The spinless Salpeter equation for a particle of mass 5 in a sum of two powers

In the continuum in three dimensions (ħ = c = 1), H = √(p² + 25) + V(r), with V = r⁴ + √r. Bound the lowest level E for ℓ = 0, 1 and 2. Gaps are relative to the kinetic energy, without the rest mass.

Bounds are rounded outwards (lower ones down, upper ones up). Gaps and other percentages come from the printed numbers.

Two local substitutes for the root give lower bounds. One is Herbst's inequality, which in the sector ℓ is |p| ≥ C/r with C = 2Γ(ℓ/2 + 1)²/Γ(ℓ/2 + ½)². It's applied after √(p² + 25) ≥ s|p| + 5√(1 − s²) for any s in [0, 1]. The other uses that the square root is operator monotone: for any φ(r), 25 + p² ≥ M = 25 + φ′ + (2ℓ + 2)φ/r − φ², so H ≥ V + √M if M ≥ 0. From above, the root lies below each tangent (25 + p² + μ²)/(2μ), which gives a Schrödinger operator, and Ritz's method can take it exactly in momentum space. All bounds are proved in interval arithmetic. Brackets show the gap to the best bound on the other side.

For ℓ = 0, where the kinetic energy is about 0.604 (uncertified):
- With C = 2/π and s = 0.3, V + 0.3C/r ≥ 1.1339, with its minimum at r ≈ 0.42, and the mass adds about 4.7697, so E ≥ 5.903 (101%).
- The best φ solves a Klein–Gordon problem: a validated node count shows 25 + p² ≥ max(6.5079 − V, 0)², so E ≥ 6.5079 (0.58%).
- The nonrelativistic tangent μ = 5 adds 5 to the level of p²/10 + V, at most 1.56378, so E ≤ 6.5638 (9.3%).
- The tangent μ = 5.61 adds about 5.03316 to the level of p²/11.22 + V, at most 1.49526, so E ≤ 6.5285 (3.4%).
- The radial function e^(−3.1r) has ⟨V⟩ ≈ 0.91098 and ⟨p²⟩ = 9.61, so Jensen's inequality would put its kinetic term below 5.88303. Its momentum density, ∝ p²/(p² + 9.61)⁴, gives about 5.79724, so E ≤ 6.7083 (33%).
- Polynomials of 4, 6 and 8 terms times e^(−10r) give E ≤ 6.63637, 6.51206 and 6.51141 (1.0 s).
So 6.5079 ≤ E ≤ 6.51141, a gap of 0.58%. The last Ritz step gained 19% of that.

For ℓ = 1, where the kinetic energy is about 1.06 (uncertified):
- With C = π/2 and s = 0.45, V + 0.45C/r ≥ 2.072, with its minimum at r ≈ 0.65, and the mass adds about 4.465, so E ≥ 6.53 (68%).
- φ = 20.2r/(4 + r²) gives M = 25 + 101/(4 + r²) − 448.44r²/(4 + r²)² and E ≥ 7.08 (16%), tightest at r ≈ 0 and 0.82.
- The best φ gives E ≥ 7.2420 (0.53%).
- The nonrelativistic tangent μ = 5 adds 5 to the level of p²/10 + V, at most 2.38027, so E ≤ 7.3803 (13%).
- The tangent μ = 6.1 adds about 5.09918 to the level of p²/12.2 + V, at most 2.17511, so E ≤ 7.2743 (3.0%).
- The radial function r e^(−3.9r) has ⟨V⟩ ≈ 1.234774 and ⟨p²⟩ = 15.21, so Jensen's inequality would put its kinetic term below 6.34114. Its momentum density, ∝ p⁴/(p² + 15.21)⁶, gives about 6.247528, so E ≤ 7.4824 (23%).
- Polynomials of 4, 6 and 8 terms times r e^(−8r) give E ≤ 7.25721, 7.24826 and 7.24758 (1.1 s).
So 7.2420 ≤ E ≤ 7.24758, a gap of 0.53%. The last Ritz step gained 12% of that.

For ℓ = 2, where the kinetic energy is about 1.55 (uncertified):
- With C = 8/π and s = 0.56, V + 0.56C/r ≥ 3.081, with its minimum at r ≈ 0.77, and the mass adds about 4.142, so E ≥ 7.22 (50%).
- φ = 22r/(4 + r²) gives M = 25 + 154/(4 + r²) − 528r²/(4 + r²)² and E ≥ 7.80 (12%), tightest at r ≈ 0.86.
- φ = 28r/(4 + r²) − 1.8r/(1 + r²) gives M = 25 − 12.6/(1 + r²) + 196/(4 + r²) + 0.36r²/(1 + r²)² + 100.8r²/((1 + r²)(4 + r²)) − 840r²/(4 + r²)² and E ≥ 7.83 (11%), tightest at r ≈ 0 and 0.91.
- The best φ gives E ≥ 7.9862 (0.47%).
- The nonrelativistic tangent μ = 5 adds 5 to the level of p²/10 + V, at most 3.25134, so E ≤ 8.2514 (17%).
- The tangent μ = 6.6 adds about 5.19394 to the level of p²/13.2 + V, at most 2.83459, so E ≤ 8.0286 (2.7%).
- The radial function r² e^(−4.7r) has ⟨V⟩ ≈ 1.49322 and ⟨p²⟩ = 22.09, so Jensen's inequality would put its kinetic term below 6.86222. Its momentum density, ∝ p⁶/(p² + 22.09)⁸, gives about 6.75496, so E ≤ 8.2482 (17%).
- Polynomials of 4, 6 and 8 terms times r² e^(−10r) give E ≤ 8.0286, 7.9971 and 7.9935 (1.1 s).
So 7.9862 ≤ E ≤ 7.9935, a gap of 0.47%. The last Ritz step gained 49% of that.

The step from ℓ = 0 to ℓ = 1 is therefore between 0.7305 and 0.7397.